Stark shift of iodoketene at 8 kV/cm

Treat iodoketene (SMILES O=C=CI) as a rigid rotor with principal axes a, b and c, ignoring nuclear spin. Its calculated dipole (B3LYP/def2-SVPD) is 0.68 D along the a axis and 1.11 D along the b axis. With no angular momentum about the field, a state is a function of the field's direction n = (x, y, z) in the frame (a, b, c). In GHz, with its rounded rotational constants, a coupling of 0.5034 per D·kV/cm and L = −i n×∇ on the unit sphere,

H = 28.2 L_x² + 1.62 L_y² + 1.53 L_z² − 2.74x − 4.47y.

Bound its lowest eigenvalue E, and how well 8 kV/cm orients the dipole. All claims are about this model, not about experiment.

Bounds, including derived ones and any figure marked "at least", are rounded outwards (lower ones down, upper ones up), and the field term's minimum is rounded down. Gaps and percentages come from the printed bounds.

The field term alone gives E ≥ −5.24295. To use the kinetic energy, take Barta's bound E ≥ min Hψ/ψ with ψ = exp(k·n). The linear part of this local energy is (3.15k_x − 2.74)x + (29.73k_y − 4.47)y, when k_z = 0, and the rest is −28.2(n×k)_x² − 1.62(n×k)_y² − 1.53(n×k)_z². Cancelling the linear part, with k ≈ (0.87, 0.15, 0), proves E ≥ −1.864. The better choice k = (0.56, 0.14, 0) has

Hψ/ψ ≈ −0.976x − 0.3078y − 0.03x² + 0.2399xy − 0.4798y² − 1.0608z².

Add 1.061(x² + y² + z² − 1), which is zero, and complete the squares:

1.031(x + 0.1163y − 0.4733)² + 0.5672(y − 0.1712)² + 0.000248z² − 1.3086.

Done in exact fractions, this gives E ≥ −1.309.

From above, k = (0.73, 0.15, 0) has |⟨n⟩| = coth 2|k| − 1/(2|k|) = 0.435994, with |k| = 0.745252, and energy (0.435994/0.745252)(1.575·0.73² + 14.865·0.15² − 2.74·0.73 − 4.47·0.15). Hence E ≤ −0.8757.

For a convergent ladder, keep the spherical harmonics up to J, and within the rest replace the field term by its minimum, about −5.24295. That lowers H and leaves only shell J + 1 coupled; higher shells lie above 1.53(J + 2)(J + 3) − 5.24295. At J = 0 the coupled levels solve E = −2.74²/[3(−2.093 − E)] − 4.47²/[3(24.487 − E)], the rest of shell 1 lies at 24.577, and the bound is the least of all these.

J | lower | Ritz (upper) | gap/|E| | time
0 | −3.1 | 0 | 351% | 5 ms
1 | −0.909 | −0.844 | 7.4% | 5 ms
2 | −0.88363 | −0.88322 | 0.046% | 5 ms
3 | −0.88356836 | −0.88356751 | 9.6×10⁻⁵% | 7 ms
4 | −0.88356829 | −0.88356828 | 1.1×10⁻⁶% | 9 ms

So the exponentials miss E by 48% from below and 0.89% from above, and the ladder passes them at J = 1 and J = 2. Second-order perturbation theory, −(2.74²/3.15 + 4.47²/29.73)/3 = −1.018, is too low by at least 0.13. Harmonic libration about the field, with quanta 4.005 and 14.82, gives half their sum less 5.24295, or 4.1696, too high by at least 5.0. Taken alone, the dipole along a gives [−0.68782, −0.68781] and the dipole along b gives [−0.22366, −0.22365]; their sum is too low by at least 0.027.

E is concave in the field, and its slope against the relative field is −√(2.74² + 4.47²)⟨cos⟩, for the angle between dipole and field. At 7.92 and 8.08 kV/cm it is at least −0.867912 and −0.899324, against at most −0.883568 midway. So (−0.867912 + 0.883568)/0.01 ≤ √(2.74² + 4.47²)⟨cos⟩ ≤ (−0.883568 + 0.899324)/0.01, and for iodoketene ⟨cos⟩ lies in [0.2986, 0.3006]. The last Ritz state has ⟨n⟩ = (0.43, 0.088, 0), uncertified, for a dipole along (0.523, 0.853, 0). The next eigenvalue of this H, 3.15 above E without a field, lies in [3.361005, 3.361006] by the last row's matrices, which is 4.24457 to 4.24458 above it.

Gaps and ratios use the printed bounds unless stated. Intermediate decimals and uncertified values are each rounded from full precision, but the libration estimate uses the printed ones. The comparisons with E use the table's best bounds, which are tighter than the worked exponentials'.